Weighted cluster bounds for the ionic Hubbard model on the chain at n = 7/4

Spin-½ electrons move on an infinite one-dimensional lattice with sites A and B in each cell. Each cell's bonds, with the far end's cell offset in brackets, are A–B, B–A(1). Each site has two bonds.

  H = −Σ_bonds t T_ij + Σ_sites [U d_i + ε n_i],

with T_ij = Σ_σ (c†_iσ c_jσ + h.c.), n_i = n_i↑ + n_i↓ and d_i = n_i↑ n_i↓. Here t = 1 and U = 16; ε = −0.5 on A; ε = 0.5 on B. There are n = 7/4 electrons per site, or 7/2 per cell, and e is the ground-state energy per site. How well do clusters of 2 to 8 sites, and stars, bound e from below?

Bounds are rounded outwards (lower ones down, upper ones up), and levels are rounded down unless marked “about”. Unless stated otherwise, gaps and percentages come from the printed numbers.

Single bonds. Sharing each site's terms equally among its bonds writes H as a sum of two-site operators h.
  2 per cell (1 = A, 2 = B): h = −T_12 + 8(d_1 + d_2) − 0.25 n_1 + 0.25 n_2. Its covalent and two ionic singlets form [[0, −√2, −√2], [−√2, 7.5, 0], [−√2, 0, 8.5]]. With N = 0 to 4 electrons the lowest levels are 0, −0.25√17 ≥ −1.0308, −0.4737, 8 − 0.25√17 ≥ 6.9692 and 16.
A bond holds N = 7/2 on average, and the cheapest mixture has N = 3 and 4, with weights 1/2 and 1/2, so e ≥ 1/2 × (6.9692) + 1/2 × (16) = 11.4846.

Stars. Give each site its own terms, with μ = 17.5, and half of each of its bonds. Its neighbours then enter through a single orbital 2, with hopping ½√(Σt²).
  A: Σt² = 2 × 1², so h = −√0.5 T_12 + 16 d_1 − 18 n_1, with lowest levels 0, −9 − 0.5√326 ≥ −18.0278, −20.4215, −19 − 0.5√6 ≥ −20.2248 and −20 for N = 0 to 4.
  B: Σt² = 2 × 1², so h = −√0.5 T_12 + 16 d_1 − 17 n_1, with lowest levels 0, −8.5 − 0.5√291 ≥ −17.0294, −18.6332, −17.5 − 0.5√3 ≥ −18.3661 and −18 for N = 0 to 4.
So e ≥ [−20.4215 − 18.6332 + 17.5 × 3.5]/2 ≥ 11.0976.

Upper bounds come from trial states. Uncorrelated sites, filled at random so as to minimize just the on-site terms, have energy 11.875. A Hartree–Fock state (local spins up to 0.16, a net spin of 0.12 per site) gives e ≤ 11.5327. Matrix-product states of bond dimension 16, 40 and 100 give e ≤ 11.5296, 11.5294 and 11.5293. A gap is the distance from a lower bound to 11.5293, relative to the energy 11.875 − 11.5293 = 0.3457 gained over the uncorrelated sites.

Anderson's clusters. Averaging a ground state over the lattice's symmetries keeps its energy and gives equivalent terms equal means. So if a cluster operator h has the same total coefficient, for each type of term, as one cell of H − μ Σ n_i, then 2e − 3.5μ = ⟨h⟩, which is at least the lowest level λ of h over all sectors of particle number and Sᶻ. Each bound has its own best μ, and a cluster's means refer to a mixture of the lowest states of h with the right density. The table gives the lower bound on e when each total is shared equally, and when the shares are optimized. Sites are named by position, so B1 is site B of cell 1.
row | sites | bonds | largest sector | equal weights | optimized | gap | seconds
(a) | A0 B0 A1 | 2 | 9 | 11.4846 | 11.4846 | 13% | <0.1
(b) | A0 B0 A1 B1 | 3 | 36 | 11.4463 | 11.4846 | 13% | <0.1
(c) | A0 B0 A1 B1 A2 | 4 | 100 | 11.4840 | 11.5052 | 7.0% | 0.1
(d) | A0 B0 A1 B1 A2 B2 | 5 | 400 | 11.4926 | 11.5160 | 3.8% | 0.3
(e) | A0 B0 A1 B1 A2 B2 A3 | 6 | 1225 | 11.4965 | 11.5175 | 3.4% | 1
(f) | A0 B0 A1 B1 A2 B2 A3 B3 | 7 | 4900 | 11.4924 | 11.5175 | 3.4% | 25
With equal weights (b), (c) and (f) each lose to some smaller cluster. Optimized, (c) with 5 sites beats every equal-weight row.

Number the sites as listed, from 1. Row (c) has bonds 12 23 34 45. Its optimized weights, at μ = 17.49, round to
  h = −0.65(T_12 + T_45)/2 − 1.35(T_23 + T_34)/2 + 5.34(d_1 + d_5)/2 + 10.66 d_3 + 16(d_2 + d_4)/2 − 5.84(n_1 + n_5)/2 − 12.15 n_3 − 16.99(n_2 + n_4)/2.
With 0, 1, 2, … electrons the lowest levels are about 0.00, −12.38, −21.20, −29.48, −32.50, −35.45, −37.28, −37.88, −38.206, −38.204, −37.96. The proved minimum gives e ≥ [−38.2059 + 17.49 × 3.5]/2 ≥ 11.5045. A separate certificate, not shown, has less rounded coefficients, and its own minimum over all particle numbers gives 11.5052.

Row (d) has bonds 12 23 34 45 56. Its optimized weights, at μ = 17.617, round to
  h = −0.172 T_12 − 0.476 T_23 − 0.565 T_34 − 0.476 T_45 − 0.311 T_56 + 1.282 d_1 + 8.427 d_3 + 6.291 d_5 + 5.171 d_2 + 8.407 d_4 + 2.422 d_6 − 1.445 n_1 − 9.543 n_3 − 7.129 n_5 − 5.532 n_2 − 9 n_4 − 2.585 n_6.
The levels are about 0.00, −9.96, −18.87, −25.96, −31.56, −34.21, −35.79, −37.20, −38.13, −38.47, −38.627, −38.627, −38.47. The proved minimum gives e ≥ [−38.6275 + 17.617 × 3.5]/2 = 11.5160.

Row (e) has bonds 12 23 34 45 56 67. In its certificate, at μ = 17.66, h is the sum over rows of the coefficient times the average of the operators.
operators | equal share | mean at equal shares (uncertified) | optimized coefficient, rounded
T_ij, total −2:
  T_12, T_67 | 1/3 | 0.35 | −0.23
  T_23, T_56 | 1/3 | 0.57 | −0.77
  T_34, T_45 | 1/3 | 0.51 | −1
d_i on A, total 16:
  d_1, d_7 | 1/2 | 0.90 | 1.61
  d_3, d_5 | 1/2 | 0.73 | 14.39
d_i on B, total 16:
  d_2, d_6 | 2/3 | 0.68 | 7.91
  d_4 | 1/3 | 0.70 | 8.09
n_i on A, total −18.16:
  n_1, n_7 | 1/2 | 1.90 | −1.85
  n_3, n_5 | 1/2 | 1.73 | −16.31
n_i on B, total −17.16:
  n_2, n_6 | 2/3 | 1.68 | −8.49
  n_4 | 1/3 | 1.70 | −8.67
The levels are about 0.00, −9.18, −17.49, −25.25, −29.58, −33.85, −35.29, −36.32, −37.27, −38.15, −38.50, −38.68, −38.775, −38.775, −38.64. The proved minimum gives e ≥ [−38.7755 + 17.66 × 3.5]/2 ≥ 11.5172. A separate certificate with less rounded coefficients gives 11.5175. Equal weights let ⟨T_23⟩ exceed ⟨T_12⟩ by 0.22, and the optimum brings both to about 0.45.

Reweighting (e) gains 0.0210, or 64% of its gap at equal weights. By the unrounded bounds of separate runs, reweighting only n_i gives 71% of that gain, only d_i gives 71% and only T_ij gives 53%. Reweighting all but n_i gives 94%, all but d_i gives 95% and all but T_ij gives 74%.

The gap 0.0118 of (e) splits among the terms of H by the difference of their uncertified means:
term | coefficient per site | mean in the bound | in the best trial state | part of the gap
T_ij | −1 | 0.45394 | 0.44075 | 0.01319
d_i on A | 8 | 0.81433 | 0.81643 | 0.01680
d_i on B | 8 | 0.68611 | 0.68397 | −0.01712
n_i on A | −0.25 | 1.81413 | 1.81625 | −0.00053
n_i on B | 0.25 | 1.68587 | 1.68375 | −0.00053
These approximate parts add up to 0.01181.

Result: 11.5175 ≤ e ≤ 11.5293, a gap of 3.4%. The lower bound comes from the separate certificate for row (e).